Quantum bond vibrations in the dication of pentalene, C₈H₆²⁺

In a Su–Schrieffer–Heeger model without Coulomb terms, 6 π electrons in all, each of spin ½, move on 8 carbon atoms, bonded along 1–2–3–4–5–6–7–8–1, 3–7. The one-electron matrix h has −t on each of the 9 bonds, and each t is the coordinate of its own untruncated oscillator, with the potential (t − 1)²/κ and the quantum ω. In units of an unstrained bond's hopping, κ = 0.8 and ω = 0.05. Enclose the ground energy E, counted from the free oscillators' zero-point energy.

Bounds are rounded outwards (lower ones down, upper ones up), and both terms of a bond's energy are rounded so as to lower it. The tables' gaps come from the printed numbers.

At t = 1, det(x + h) = x(x − 1)(x + 2)(x² − 2)(x³ − x² − 4x + 2). The occupied Hückel levels are −2.343, −1.414, −1.000, which give −9.514. A Lewis structure that doubles 1–8, 2–3, 4–5, at t = 1.8, gives E ≤ −3·2.8 = −8.4.

At any geometry the electrons' energy is at least −tr|X| − 2μ, with X = h − μ, and tr|X| ≤ tr(A + XA⁻¹X)/2 for every matrix A > 0. That is quadratic in the t's, so H lies above a set of softened harmonic oscillators. For μ = 0 and a diagonal A, each atom adds −A/2. A bond gains −ct², with c the mean of 1/A on its two atoms, and its ground energy is −c/(1 − κc) + (ω/2)(√(1 − κc) − 1).
A = 2.3, as in McClelland's bound, gives E ≥ −8·1.15 − 9(0.6667 + 0.0049) = −15.2444. Better, take A = 2.2 on the six atoms with two bonds and 2.6 on the two atoms with three bonds:
four bonds of type 2–2: c = 5/11, 1 − κc = 7/11, energy −0.7143 − 0.0051
four bonds of type 2–3: c = 60/143, 1 − κc = 95/143, energy −0.6316 − 0.0047
one bond of type 3–3: c = 5/13, 1 − κc = 9/13, energy −0.5556 − 0.0042
So E ≥ −(6·2.2 + 2·2.6)/2 − 4·0.7194 − 4·0.6363 − 1·0.5598 = −15.1826.

From above, relaxing the bonds to t = 1 + κp, with p the bond order, moves the levels to −3.27, −2.03, −1.69, at an elastic cost of 2.256. From the unrounded levels, that determinant gives E ≤ −11.737, and mixing in states with one phonon and one electron–hole pair gives E ≤ −11.758 (20 ms). The unrounded levels' HOMO–LUMO gap goes from 0.529 to 1.228. The tables give upper minus lower bound relative to the upper bound's gain over Hückel, here 2.244. The choice A = |X|, with μ at the Fermi level, makes the inequality exact at one geometry. At the relaxed one its diagonal is 1.93, 1.99, 2.17, 1.99, 1.93, 1.99, 2.17, 1.99. The first two rows are worked above, and each later bound is a separate certificate with a full matrix A.
A | E ≥ | gap
a number | −15.2444 | 155%
by number of bonds | −15.1826 | 153%
|X| with every t ≈ 1.42 | no bound: the oscillators are unstable | undefined
|X| at the relaxed geometry | −11.835 | 3.4%
optimized (0.1 s) | −11.834 | 3.4%

At the relaxed geometry the comparison potential touches the true one and is convex, so for classical nuclei that geometry is the global minimum (to 10⁻⁶ in energy). The optimized A leaves frequencies of 0.36, 0.43, 0.44, 0.52, 0.65, 0.66, 0.67, 0.73, 0.78 times ω. Against the determinant it loses 0.097, 1.8% of that in the potential's minimum and 98.2% in zero-point energy, while the phonon admixture gains 0.021. Uncertified:
bonds | Hückel p | relaxed t | mean t in the lower bound
1–2, 1–8, 4–5, 5–6 | 0.53 | 1.44 | 1.44
2–3, 3–4, 6–7, 7–8 | 0.63 | 1.51 | 1.50
3–7 | 0.12 | 1.00 | 1.03

one change | range of relaxed t | E ≥, relaxed A | E ≥, optimized A | E ≤ | gap
ω = 0.03 | as above | −11.796 | −11.796 | −11.750 | 2.1%
ω = 0.3 | as above | −12.324 | −12.272 | −11.848 | 18%
ω = 0.5 | as above | −12.715 | −12.587 | −11.906 | 28%
ω = 1 | as above | −13.693 | −13.290 | −12.018 | 51%
κ = 0.1 | 1.01 to 1.06 | −9.805 | −9.805 | −9.792 | 4.7%
κ = 0.2 | 1.02 to 1.13 | −10.094 | −10.094 | −10.070 | 4.3%
κ = 0.3 | 1.02 to 1.19 | −10.384 | −10.383 | −10.350 | 3.9%
κ = 1.2 | 0.95 to 1.76 | unstable | −13.007 | −12.898 | 3.2%
κ = 1.5 | 0.89 to 1.95 | unstable | −13.926 | −13.760 | 3.9%